Testing eleven moments of four fermion modes

The c are fermion operators, and n = c†c. Does any state have these means?
  (a) ⟨n₂⟩ = 0.66, ⟨n₃⟩ = 0.54, ⟨n₄⟩ = 0.34, ⟨n₁n₂⟩ = 0.52, ⟨n₁n₃⟩ = 0.02, ⟨n₃n₄⟩ = 0.2, ⟨c†₂c₃⟩ = 0.08, ⟨n₁c†₂c₃⟩ = −0.12, ⟨n₃c†₁c₂⟩ = 0.18, ⟨n₄c†₁c₂⟩ = −0.02, ⟨n₄c†₁c₃⟩ = 0
  (b) ⟨n₂⟩ = 0.7, ⟨n₃⟩ = 0.5, ⟨n₄⟩ = 0.6, ⟨n₁n₂⟩ = 0.2, ⟨n₁n₃⟩ = 0.2, ⟨n₃n₄⟩ = 0.4, ⟨c†₂c₃⟩ = −0.4, ⟨n₁c†₂c₃⟩ = −0.2, ⟨n₃c†₁c₂⟩ = 0.2, ⟨n₄c†₁c₂⟩ = 0.2, ⟨n₄c†₁c₃⟩ = −0.3
  (c) ⟨n₂⟩ = 0.2, ⟨n₃⟩ = 0.5, ⟨n₄⟩ = 0.5, ⟨n₁n₂⟩ = 0.1, ⟨n₁n₃⟩ = 0.4, ⟨n₃n₄⟩ = 0.1, ⟨c†₂c₃⟩ = 0.2, ⟨n₁c†₂c₃⟩ = 0.3, ⟨n₃c†₁c₂⟩ = −0.2, ⟨n₄c†₁c₂⟩ = 0, ⟨n₄c†₁c₃⟩ = −0.2
  (d) ⟨n₂⟩ = 0.28, ⟨n₃⟩ = 0.42, ⟨n₄⟩ = 0.58, ⟨n₁n₂⟩ = 0.18, ⟨n₁n₃⟩ = 0.02, ⟨n₃n₄⟩ = 0.08, ⟨c†₂c₃⟩ = 0.26, ⟨n₁c†₂c₃⟩ = 0.34, ⟨n₃c†₁c₂⟩ = −0.18, ⟨n₄c†₁c₂⟩ = 0.24, ⟨n₄c†₁c₃⟩ = −0.14

(a) For A = x₁·c†₁c₂ + x₂·c†₁c₃ + x₃·n₃ + x₄·n₄ with real x, every state has ⟨A†A⟩ = xᵀMx ≥ 0 (the G condition). Here Mᵢⱼ is the real part of ⟨Oᵢ†Oⱼ⟩, for the operators O in A. The given means are real, so the adjoint of each operator has the same mean:
  M₁₁ = ⟨n₂⟩ − ⟨n₁n₂⟩; M₁₂ = ⟨c†₂c₃⟩ − ⟨n₁c†₂c₃⟩; M₁₃ = ⟨n₃c†₁c₂⟩; M₁₄ = ⟨n₄c†₁c₂⟩
  M₂₂ = ⟨n₃⟩ − ⟨n₁n₃⟩; M₂₃ = 0; M₂₄ = ⟨n₄c†₁c₃⟩
  M₃₃ = ⟨n₃⟩; M₃₄ = ⟨n₃n₄⟩
  M₄₄ = ⟨n₄⟩
With the given numbers, M = [[0.14, 0.2, 0.18, −0.02], [0.2, 0.52, 0, 0], [0.18, 0, 0.54, 0.2], [−0.02, 0, 0.2, 0.34]]. No principal 2 × 2 minor is negative. Completing squares,
  50xᵀMx = (2/13)(5x₁ + 13x₂)² + (1/17)(−x₁ + 10x₃ + 17x₄)² + (1/6103)(163x₁ + 359x₃)² − (5873/4667)x₁².

The squared forms are independent, so a negative coefficient makes xᵀMx negative for some x, and no state has these means. For example, A = −n₃ + n₄ + 2c†₁c₂ − c†₁c₃ demands 4⟨n₂⟩ + 2⟨n₃⟩ + ⟨n₄⟩ − 4⟨c†₂c₃⟩ − 4⟨n₁n₂⟩ − ⟨n₁n₃⟩ − 2⟨n₃n₄⟩ + 4⟨n₁c†₂c₃⟩ − 4⟨n₃c†₁c₂⟩ + 4⟨n₄c†₁c₂⟩ − 2⟨n₄c†₁c₃⟩ ≥ 0, but 4·0.66 + 2·0.54 + 0.34 − 4·0.08 − 4·0.52 − 0.02 − 2·0.2 + 4·(−0.12) − 4·0.18 + 4·(−0.02) = −0.04.

(b) With the given numbers, M = [[0.5, −0.2, 0.2, 0.2], [−0.2, 0.3, 0, −0.3], [0.2, 0, 0.5, 0.4], [0.2, −0.3, 0.4, 0.6]]. Completing squares,
  10xᵀMx = (1/3)(−2x₁ + 3x₂ − 3x₄)² + (1/3)(4x₃ + 3x₄)² + (1/33)(11x₁ + 6x₃)² − (47/33)x₃².

No state has these means: A = −2n₃ + 2n₄ + c†₁c₂ + 2c†₁c₃ demands ⟨n₂⟩ + 8⟨n₃⟩ + 4⟨n₄⟩ + 4⟨c†₂c₃⟩ − ⟨n₁n₂⟩ − 4⟨n₁n₃⟩ − 8⟨n₃n₄⟩ − 4⟨n₁c†₂c₃⟩ − 4⟨n₃c†₁c₂⟩ + 4⟨n₄c†₁c₂⟩ + 8⟨n₄c†₁c₃⟩ ≥ 0, but 0.7 + 8·0.5 + 4·0.6 + 4·(−0.4) − 0.2 − 4·0.2 − 8·0.4 − 4·(−0.2) − 4·0.2 + 4·0.2 + 8·(−0.3) = −0.3.

(c) With the given numbers, M = [[0.1, −0.1, −0.2, 0], [−0.1, 0.1, 0, −0.2], [−0.2, 0, 0.5, 0.1], [0, −0.2, 0.1, 0.5]]. Completing squares,
  10xᵀMx = (x₁ − x₂ − 2x₃)² + (−2x₂ + x₃ + x₄)² + 4x₄² − 4x₂².

No state has these means: A = n₃ + n₄ + 2c†₁c₂ + 2c†₁c₃ demands 4⟨n₂⟩ + 5⟨n₃⟩ + ⟨n₄⟩ + 8⟨c†₂c₃⟩ − 4⟨n₁n₂⟩ − 4⟨n₁n₃⟩ + 2⟨n₃n₄⟩ − 8⟨n₁c†₂c₃⟩ + 4⟨n₃c†₁c₂⟩ + 4⟨n₄c†₁c₂⟩ + 4⟨n₄c†₁c₃⟩ ≥ 0, but 4·0.2 + 5·0.5 + 0.5 + 8·0.2 − 4·0.1 − 4·0.4 + 2·0.1 − 8·0.3 + 4·(−0.2) + 4·(−0.2) = −0.4.

(d) With the given numbers, M = [[0.1, −0.08, −0.18, 0.24], [−0.08, 0.4, 0, −0.14], [−0.18, 0, 0.42, 0.08], [0.24, −0.14, 0.08, 0.58]]. Completing squares,
  50xᵀMx = (1/20)(−4x₁ + 20x₂ − 7x₄)² + (1/105)(21x₁ − 45x₃ + 53x₄)² + (1/84)(12x₃ + 187x₄)² − (833/2)x₄².

No state has these means: A = n₃ − n₄ + 2c†₁c₂ demands 4⟨n₂⟩ + ⟨n₃⟩ + ⟨n₄⟩ − 4⟨n₁n₂⟩ − 2⟨n₃n₄⟩ + 4⟨n₃c†₁c₂⟩ − 4⟨n₄c†₁c₂⟩ ≥ 0, but 4·0.28 + 0.42 + 0.58 − 4·0.18 − 2·0.08 + 4·(−0.18) − 4·0.24 = −0.44.